Local energies for atoms coupled to cavities on a trigonal bipyramid

The bonds ⟨ij⟩ are 1–2, 1–3, 1–4, 1–5, 2–3, 2–4, 2–5, 3–4, 3–5. N bosonic excitations hop by −Σ t(bᵢ†bⱼ + bⱼ†bᵢ). On sites 4 and 5 a two-level atom holds at most one, at energy δ, and elsewhere a cavity holds any number, at energy 0. Enclose the lowest eigenvalue E₀ for
  (a) N = 4; t = 1; δ = 2
  (b) N = 4; t = 1 on 1–2, 1–3, 2–3 and 2 elsewhere; δ = −2

Bounds are rounded outwards (lower ones down, upper ones up). Percentages come from the rounded numbers as printed.

(a) Use the symmetric wavefunction ψ of the N positions, labelled by the sites' occupations. A hop from a site with n bosons then carries a factor n. No off-diagonal element is positive, so by Perron–Frobenius some ground state is nonnegative and has every symmetry. Up to the site permutations (1 2 3), (1 2) and (4 5), the amplitudes (with their weights) are ψ₁ on 40000 (3), ψ₂ on 31000 (24), ψ₃ on 30010 (24), ψ₄ on 22000 (18), ψ₅ on 21100 (36), ψ₆ on 21010 (144), ψ₇ on 20011 (36), ψ₈ on 11110 (48), ψ₉ on 11011 (72). The weight w counts the configurations that share an amplitude, times N!/Π nᵢ!. H is symmetric for the squared norm Σ wψ², and ⟨H⟩ = Σ wψ(Hψ)/Σ wψ². On the amplitudes, H acts as
  (Hψ)₁ = −8ψ₂ − 8ψ₃
  (Hψ)₂ = −ψ₁ − ψ₂ − 2ψ₃ − 3ψ₄ − 3ψ₅ − 6ψ₆
  (Hψ)₃ = −ψ₁ − 2ψ₂ + 2ψ₃ − 6ψ₆ − 3ψ₇
  (Hψ)₄ = −4ψ₂ − 4ψ₅ − 8ψ₆
  (Hψ)₅ = −2ψ₂ − 2ψ₄ − 4ψ₅ − 4ψ₆ − 4ψ₈
  (Hψ)₆ = −ψ₂ − ψ₃ − ψ₄ − ψ₅ − ψ₆ − ψ₇ − 2ψ₈ − 2ψ₉
  (Hψ)₇ = −2ψ₃ − 4ψ₆ + 4ψ₇ − 4ψ₉
  (Hψ)₈ = −3ψ₅ − 6ψ₆ + 2ψ₈ − 3ψ₉
  (Hψ)₉ = −4ψ₆ − 2ψ₇ − 2ψ₈ + 2ψ₉
The row sums are −16, −16, −10, −16, −16, −10, −6, −10, −6, so E₀ ≥ −16 (Gershgorin).

For any positive ψ, the lowest level is a weighted average of the entry-by-entry ratios Hψ/ψ, as the overlap of ψ with that nonnegative ground state shows. So the least ratio is a lower bound (Barta), while ⟨H⟩ is an upper bound. ψ = (4, 4, 2, 4, 4, 2, 1, 2, 1) gives Hψ = (−48, −48, −23, −48, −48, −23, −12, −23, −12), with ratios −12, −12, −11.5, −12, −12, −11.5, −12, −11.5, −12. The least gives E₀ ≥ −12, and ⟨H⟩ = (−576 − 4608 − 1104 − 3456 − 6912 − 6624 − 432 − 2208 − 864)/(48 + 384 + 96 + 288 + 576 + 576 + 36 + 192 + 72) = −248/21 ≤ −11.8095.

ψ = (90, 90, 43, 90, 90, 43, 22, 43, 22) gives Hψ = (−1064, −1064, −508, −1064, −1064, −508, −258, −508, −258), with ratios of about −11.82, −11.82, −11.81, −11.82, −11.82, −11.81, −11.73, −11.81, −11.73. The least gives E₀ ≥ −532/45 ≥ −11.8223, and ⟨H⟩ = (−287280 − 2298240 − 524256 − 1723680 − 3447360 − 3145536 − 204336 − 1048512 − 408672)/(24300 + 194400 + 44376 + 145800 + 291600 + 266256 + 17424 + 88752 + 34848) ≤ −11.8147.

Hence −11.8223 ≤ E₀ ≤ −11.8147, a gap of 0.064% of the trial energy's depth below the best unsymmetrized configuration (at 0). Numerically (uncertified) E₀ ≈ −11.81480, so the lower bound has 99% of the slack.

(b) Now
  (Hψ)₁ = −8ψ₂ − 16ψ₃
  (Hψ)₂ = −ψ₁ − ψ₂ − 4ψ₃ − 3ψ₄ − 3ψ₅ − 12ψ₆
  (Hψ)₃ = −2ψ₁ − 4ψ₂ − 2ψ₃ − 6ψ₆ − 6ψ₇
  (Hψ)₄ = −4ψ₂ − 4ψ₅ − 16ψ₆
  (Hψ)₅ = −2ψ₂ − 2ψ₄ − 4ψ₅ − 8ψ₆ − 8ψ₈
  (Hψ)₆ = −2ψ₂ − ψ₃ − 2ψ₄ − 2ψ₅ − 5ψ₆ − 2ψ₇ − 2ψ₈ − 4ψ₉
  (Hψ)₇ = −4ψ₃ − 8ψ₆ − 4ψ₇ − 4ψ₉
  (Hψ)₈ = −6ψ₅ − 6ψ₆ − 2ψ₈ − 6ψ₉
  (Hψ)₉ = −8ψ₆ − 2ψ₇ − 4ψ₈ − 6ψ₉
The row sums are −24, −24, −20, −24, −24, −20, −20, −20, −20, so E₀ ≥ −24.

ψ = (6, 6, 5, 6, 6, 5, 5, 5, 5) gives Hψ = (−128, −128, −106, −128, −128, −106, −100, −106, −100), with ratios of about −21.33, −21.33, −21.2, −21.33, −21.33, −21.2, −20, −21.2, −20. The least gives E₀ ≥ −64/3 ≥ −21.3334, and ⟨H⟩ = (−2304 − 18432 − 12720 − 13824 − 27648 − 76320 − 18000 − 25440 − 36000)/(108 + 864 + 600 + 648 + 1296 + 3600 + 900 + 1200 + 1800) = −356/17 ≤ −20.9411.

ψ = (16, 16, 13, 16, 16, 13, 12, 13, 12) gives Hψ = (−336, −336, −272, −336, −336, −272, −252, −272, −252), with ratios of about −21, −21, −20.92, −21, −21, −20.92, −21, −20.92, −21. The least gives E₀ ≥ −21, and ⟨H⟩ = (−16128 − 129024 − 84864 − 96768 − 193536 − 509184 − 108864 − 169728 − 217728)/(768 + 6144 + 4056 + 4608 + 9216 + 24336 + 5184 + 8112 + 10368) = −7064/337 ≤ −20.9614.

Hence −21 ≤ E₀ ≤ −20.9614, a gap of 0.23% of the trial energy's depth below the best unsymmetrized configuration (at −4). Numerically E₀ ≈ −20.9615, so the lower bound has over 99% of the slack.